One qubit and two modes with transverse and quadrature coupling

With Pauli matrices X, Y, Z and untruncated oscillators a and b, in units of a's quantum,
H = a†a + b†b + 0.5X(a + a†) + [0.5iYb† + h.c.].
Bound the ground energy E from below, by sums of squares and by constraints on the ground state's moments.

Bounds are rounded outwards (lower ones down, upper ones up). Gaps and percentages come from the printed numbers, unless stated otherwise.

H is real and commutes with X(−1)^(b†b) and Y(−1)^(a†a). A Ritz state with up to 8 quanta gives E ≤ −0.4220198, which is S ≈ 0.422 below the uncoupled level at 0. Dropping the squares A†A with A = 0.5X + a and A†A with A = 0.5iY + b leaves −0.5, so E ≥ −0.5000, a gap of 0.18 S.

Any other squares A†A may be dropped too, if what remains acts on the qubit alone. Letting A combine a, a†, b, b† and qubit operators of the same symmetry gives no real gain. Further terms in A, the best pair first:
Zb and Zb†: −0.4306, 89% closed (in their place, the pair with Za would reach about −0.4306).

Pruned and rounded, such a certificate is H = R + Σ Qᵢⱼvᵢ†vⱼ, with Q positive semidefinite and given by its lower triangle:
v = (X, a, a†, Zb, Zb†),
Q = [0.389; 0.436, 0.978; 0.064, 0, 0.022; 0.436, 0, 0.144, 0.978; −0.064, −0.144, 0, 0, 0.022].
Expanding reproduces H's terms with oscillators, here up to adjoints:
Xa: 0.436 + 0.064 = 0.5
iYb: −0.436 − 0.064 = −0.5
a†a: 0.978 + 0.022 = 1
b†b: 0.978 + 0.022 = 1
Zab: −0.144 + 0.144 = 0
What remains is R = −0.433, so E ≥ −0.433. This short version closes 86% of the first gap.

Allowing every A that is linear in the oscillators is the same as minimizing ⟨H⟩ over moments of degree 2 with all ⟨A†A⟩ ≥ 0, and gives −0.4306. An eigenstate also has ⟨[H, O]⟩ = 0, which that optimum violates. For example, with shares from unrounded bounds:
[H, iYb] = 0.5 − iYb − Zab − Za†b has the mean −0.032. Imposed alone, it closes 6.1% of what is left.
[H, Xa] = −0.5 − Xa − Zab + Zb†a has the mean 0.032. Imposed alone, it closes 6.1% of what is left.
A ground state has ⟨O†[H, O]⟩ ≥ 0 as well, since O cannot lower its energy. The cases that limit the fourth moments are
O = a²: ⟨Xa†²a + 2a†²a²⟩ ≤ 0.
O = ab: ⟨0.5iYa†b†a + 0.5Xa†b†b + 2a†b†ab⟩ ≤ 0.
O = b²: ⟨iYb†²b + 2b†²b²⟩ ≤ 0.

In the table O runs over the products whose commutator fits the degree, and ⟨Oᵢ†[H, Oⱼ]⟩ is a positive matrix.
constraints | moments | lower bound | gap/S | time
degree 2: squares | 8 | −0.4306 | 0.020 | 7 ms
and [H, O] | 8 | −0.4292 | 0.017 | 7 ms
and O†[H, O] | 8 | −0.4292 | 0.017 | 10 ms
degree 4: squares alone | 37 | −0.4306 | 0.020 | 20 ms
and O†[H, O] for O = a², ab, b² | 37 | −0.42227 | 5.9e-4 | 20 ms
and [H, O] | 37 | −0.42216 | 3.3e-4 | 20 ms
and O†[H, O] | 37 | −0.4220224 | 6.2e-6 | 20 ms
Squares of degree 4 alone gain nothing, as their quartic terms cannot cancel. The solver's residuals are bounded with the ground state's ‖aᵏψ‖ ≤ 0.5ᵏ and ‖bᵏψ‖ ≤ 0.5ᵏ, which follow from taking those powers for O. Maximizing ⟨H⟩ under the last row's constraints gives E ≤ −0.421988 with no trial state.

With ⟨H⟩ held below the Ritz bound, the sixth row encloses these moments of the equal mixture of ground states:
moment | first row's optimum (uncertified) | proved
⟨Xa⟩ | −0.388 | [−0.373, −0.370]
⟨iYb⟩ | 0.388 | [0.370, 0.373]
⟨a²⟩ | 0.194 | [0.185, 0.187]
⟨a†a⟩ | 0.173 | [0.158, 0.162]
⟨b†b⟩ | 0.173 | [0.158, 0.162]